Conserved strings in an Ising model with transverse fields on some sites on a bow tie

Each site has a spin ½ with Pauli matrices X, Y, Z, and a string is a product of these. Find the lowest eigenvalue E₀, and the next, of
  (a) H = −Z₁Z₂ − Z₁Z₃ − Z₂Z₃ − Z₃Z₄ − Z₃Z₅ − Z₄Z₅ − 2X₂
  (b) H = 4Z₁Z₂ + 2Z₁Z₃ + 2Z₂Z₃ + 2Z₃Z₄ + 2Z₃Z₅ + 4Z₄Z₅ − 3X₄
  (c) H = Z₁Z₂ + Z₁Z₃ + Z₂Z₃ + Z₃Z₄ + Z₃Z₅ + Z₄Z₅ − 2X₃
  (d) H = 4Z₁Z₂ + 2Z₁Z₃ + 2Z₂Z₃ + 2Z₃Z₄ + 2Z₃Z₅ + 4Z₄Z₅ − X₃

Lower bounds are rounded down. Percentages come from the rounded numbers as printed.

(a) A sum Σ aP of mutually anticommuting strings squares to Σ a², so it is at least −√(Σ a²). Splitting the terms into such groups,
  −2X₂ − Z₁Z₂ ≥ −√(4 + 1) = −√5
  −Z₁Z₃ − Z₂Z₃ − Z₃Z₄ − Z₃Z₅ − Z₄Z₅ ≥ −5 (term by term)
and E₀ ≥ −5 − √5 ≥ −7.2361.

The independent strings q₁ = Z₁Z₃, q₂ = Z₃Z₄ and q₃ = Z₃Z₅ commute with each other and with every term, so each can be set to ±1. Since Z₂Z₃ = q₁·Z₁Z₂, Z₁Z₃ = q₁, Z₃Z₄ = q₂, Z₃Z₅ = q₃, Z₄Z₅ = q₂q₃,
  H = −q₁ − q₂ − q₃ − q₂q₃ + (−1 − q₁)Z₁Z₂ − 2X₂.
Here Z₁Z₂ and X₂ anticommute. In a sector their sum is traceless, and gives a square root with either sign.

Each row is a sector. Its lowest level is the constant, if any, minus the length of each vector of coefficients.
q₁ q₂ q₃ | constant | coefficients of Z₁Z₂, X₂ | lowest level
+ + + | −4 | (−2, −2) | −4 − 2√2 ≈ −6.828
+ + − | 0 | (−2, −2) | −2√2 ≈ −2.828
+ − + | 0 | (−2, −2) | −2√2 ≈ −2.828
+ − − | 0 | (−2, −2) | −2√2 ≈ −2.828
− + + | −2 | (0, −2) | −4
− + − | 2 | (0, −2) | 0
− − + | 2 | (0, −2) | 0
− − − | 2 | (0, −2) | 0

Each choice of the q's and of the roots' signs holds two states. So E₀ = −4 − 2√2 ≈ −6.8284, with two states. The next level is −4, and the gap is 2√2 ≈ 2.8284. The first bound was 6.0% too low.

(b) Grouping the terms,
  −3X₄ + 4Z₄Z₅ ≥ −√(9 + 16) = −5
  4Z₁Z₂ + 2Z₁Z₃ + 2Z₂Z₃ + 2Z₃Z₄ + 2Z₃Z₅ ≥ −12 (term by term)
and E₀ ≥ −17.

The independent strings q₁ = Z₁Z₂, q₂ = Z₁Z₃ and q₃ = Z₃Z₅ commute with each other and with every term, so each can be set to ±1. Since Z₄Z₅ = q₃·Z₃Z₄, Z₁Z₂ = q₁, Z₁Z₃ = q₂, Z₂Z₃ = q₁q₂, Z₃Z₅ = q₃,
  H = 4q₁ + 2q₂ + 2q₁q₂ + 2q₃ + (2 + 4q₃)Z₃Z₄ − 3X₄.
Here Z₃Z₄ and X₄ anticommute. In a sector their sum is traceless, and gives a square root with either sign.

q₁ q₂ q₃ | constant | coefficients of Z₃Z₄, X₄ | lowest level
+ + + | 10 | (6, −3) | 10 − 3√5 ≈ 3.292
+ + − | 6 | (−2, −3) | 6 − √13 ≈ 2.394
+ − + | 2 | (6, −3) | 2 − 3√5 ≈ −4.708
+ − − | −2 | (−2, −3) | −2 − √13 ≈ −5.606
− + + | −2 | (6, −3) | −2 − 3√5 ≈ −8.708
− + − | −6 | (−2, −3) | −6 − √13 ≈ −9.606
− − + | −2 | (6, −3) | −2 − 3√5 ≈ −8.708
− − − | −6 | (−2, −3) | −6 − √13 ≈ −9.606

Each choice of the q's and of the roots' signs holds two states. So E₀ = −6 − √13 ≈ −9.6056, with four states. The next level is −2 − 3√5, and the gap is 4 − 3√5 + √13 ≈ 0.8973. The first bound was 77% too low.

(c) Grouping the terms,
  −2X₃ + Z₁Z₃ ≥ −√(4 + 1) = −√5
  Z₁Z₂ + Z₂Z₃ + Z₃Z₄ + Z₃Z₅ + Z₄Z₅ ≥ −5 (term by term)
and E₀ ≥ −5 − √5 ≥ −7.2361.

The independent strings q₁ = Z₁Z₂, q₂ = Z₁Z₄ and q₃ = Z₁Z₅ commute with each other and with every term, so each can be set to ±1. Since Z₂Z₃ = q₁·Z₁Z₃, Z₃Z₄ = q₂·Z₁Z₃, Z₃Z₅ = q₃·Z₁Z₃, Z₁Z₂ = q₁, Z₄Z₅ = q₂q₃,
  H = q₁ + q₂q₃ + (1 + q₁ + q₂ + q₃)Z₁Z₃ − 2X₃.
Here Z₁Z₃ and X₃ anticommute. In a sector their sum is traceless, and gives a square root with either sign.

q₁ q₂ q₃ | constant | coefficients of Z₁Z₃, X₃ | lowest level
+ + + | 2 | (4, −2) | 2 − 2√5 ≈ −2.472
+ + − | 0 | (2, −2) | −2√2 ≈ −2.828
+ − + | 0 | (2, −2) | −2√2 ≈ −2.828
+ − − | 2 | (0, −2) | 0
− + + | 0 | (2, −2) | −2√2 ≈ −2.828
− + − | −2 | (0, −2) | −4
− − + | −2 | (0, −2) | −4
− − − | 0 | (−2, −2) | −2√2 ≈ −2.828

Each choice of the q's and of the roots' signs holds two states. So E₀ = −4, with four states. The next level is −2√2, and the gap is 4 − 2√2 ≈ 1.1716. The first bound was 81% too low.

(d) Grouping the terms,
  −X₃ + 2Z₁Z₃ ≥ −√(1 + 4) = −√5
  4Z₁Z₂ + 2Z₂Z₃ + 2Z₃Z₄ + 2Z₃Z₅ + 4Z₄Z₅ ≥ −14 (term by term)
and E₀ ≥ −14 − √5 ≥ −16.2361.

As before,
  H = 4q₁ + 4q₂q₃ + (2 + 2q₁ + 2q₂ + 2q₃)Z₁Z₃ − X₃.

q₁ q₂ q₃ | constant | coefficients of Z₁Z₃, X₃ | lowest level
+ + + | 8 | (8, −1) | 8 − √65 ≈ −0.062
+ + − | 0 | (4, −1) | −√17 ≈ −4.123
+ − + | 0 | (4, −1) | −√17 ≈ −4.123
+ − − | 8 | (0, −1) | 7
− + + | 0 | (4, −1) | −√17 ≈ −4.123
− + − | −8 | (0, −1) | −9
− − + | −8 | (0, −1) | −9
− − − | 0 | (−4, −1) | −√17 ≈ −4.123

Each choice of the q's and of the roots' signs holds two states. So E₀ = −9, with four states. The next level is −7, from a positive root in the row (− + −), and the gap is 2. The first bound was 80% too low.